4 + 10 unequal charges on the sphere S² with the inverse-cube repulsion 1/r³

14 classical particles lie on the unit sphere in ℝ³: 4 of kind A with charge q = 1 and 10 of kind B with charge q = 6. A pair at chord distance r has the energy qq′ times 1/r³. Enclose the lowest total energy E₀.

Bounds are rounded outwards (lower ones down, upper ones up). Unless stated otherwise, gaps come from the printed bounds.

With t = x·y = 1 − r²/2, two unit charges have f(t) = 1/(2 − 2t)^(3/2). The zonal polynomials of S² are P₁ = t, P₂ = (3t² − 1)/2, P₃ = (5t³ − 3t)/2, P₄ = (35t⁴ − 30t² + 3)/8, … By the addition theorem, Σ_ij z_i z_j P_k(t_ij) ≥ 0 for any weights z.

First take z = q. Then any h = Σ c_k P_k ≤ f with c₁, c₂, … ≥ 0 gives E₀ ≥ [4096c₀ − 364h(1)]/2, as Σq = 64 and Σq² = 364. That is the Delsarte–Yudin problem for M = 1024/91 ≈ 11.253 equal particles. If their low multipoles vanished, a particle's partners would have Σ t^j = M⟨t^j⟩ − 1, with the uniform average ⟨t^j⟩, that is −1, 2.7509, −1, 1.2505, −1, … The best h of degree m touches f at the nodes t of their Gauss or Radau rule, with weights w, and proves 182 Σ w f. The table uses the unrounded t and w.
m | t (w) | f(t) | lower bound
1 | −0.098 (10.25) | 0.3075 | 573
2 | −1 (2.47), 0.189 (7.78) | 0.1250, 0.4843 | 742
3 | −0.648 (4.72), 0.372 (5.53) | 0.1671, 0.7112 | 859.5
4 | −1 (0.87), −0.477 (4.55), 0.420 (4.84) | 0.1250, 0.1970, 0.7997 | 887.4

A single h touches f at the same t for all pairs, whatever their charges. Instead give pairs of the kinds a and b their own h_ab = c_ab + Σ G_k[a, b] P_k ≤ f. If the matrices G_k are positive semidefinite, each multipole term T_k = ½ Σ_ij q_i q_j G_k[a_i, a_j] P_k(t_ij) is nonnegative, and E is a constant plus Σ_pairs qq′(f − h_ab) + Σ T_k. A certificate of degree 4, checked in interval arithmetic, is
h_AA = 0.85149 + 2.3623 P₁ + 2.5659 P₂ + 2.3851 P₃ + 1.4548 P₄
h_AB = 0.87044 + 1.6585 P₁ + 1.5026 P₂ + 1.0009 P₃ + 0.4113 P₄
h_BB = 0.72789 + 1.1644 P₁ + 0.88 P₂ + 0.4348 P₃ + 0.1163 P₄
The G_k pass an exact positivity test, with determinants 4.0×10⁻⁵, 0.00019, 0.035, 2.6×10⁻⁵. The constant is qq′c_ab for each pair, less ½q² Σ_k G_k[a, a] for each particle:
E₀ ≥ 6 × 0.85149 + 240 × 0.87044 + 1620 × 0.72789 − 2 × 8.7681 − 180 × 2.5955 = 908.47014.

Semidefinite programs give the best certificates. The middle columns are the dual optimum's nearest shell with at least 0.05 partners, as t (partners), and are uncertified.
degree | A around A | A around B | B around B | lower bound | seconds
1 | 0.055 (3) | −0.024 (4) | −0.109 (9) | 574 | 0.05
2 | 0.403 (1.43) | 0.297 (3.08) | 0.171 (6.83) | 745 | 0.07
4 | 0.752 (2.14) | 0.602 (1.5) | 0.387 (4.45) | 908.6 | 0.1
5 | 0.025 (1.72) | 0.639 (1.6) | 0.383 (4.38) | 916.25 | 0.1
6 | 0.033 (2.01) | 0.639 (1.6) | 0.383 (4.38) | 916.27 | 0.2
10 | 0.108 (0.85) | 0.642 (1.56) | 0.397 (4.13) | 920.14 | 0.3
18 | 0.106 (0.75) | 0.642 (1.56) | 0.397 (4.13) | 920.14 | 0.7

The best of 800 numerical descents (point group C2v) has its nearest pairs in these ranges (up to four in a row).
pairs | t (partners) | energy of all such pairs
A around A | 0.16 to 0.1 (2.5), −0.9 (0.5) | 2.394
A around B | 0.7 to 0.63 (1.2), 0.57 (0.4), −0.18 to −0.2 (0.6), −0.33 (0.2) | 188.426
B around B | 0.45 to 0.39 (3.8), 0.3 (0.2), −0.03 (0.4), −0.19 (0.8) | 733.444
So 920.14 ≤ E₀ ≤ 924.27. Relative to the upper bound, the gap is 4.0% with a single h of degree 4, and with matrices 38% at degree 1, 19% at 2, 1.7% at 4, 0.87% at 5, 0.87% at 6, 0.45% at 10 and 0.45% at 18.

From unrounded values, the last gap comes from f − h on AB pairs (33%), f − h on BB pairs (22%), T₇ (10%), T₉ (8%) and other terms, each no larger (27% in all). In the degree-18 certificate, the top eigenvectors of G₁, G₂, …, times the charges, weight a B 3.86, 3.14, 2.32, 1.47, 0.63, −0.17, −0.91, −1.6 times as much as an A, against the charge ratio 6.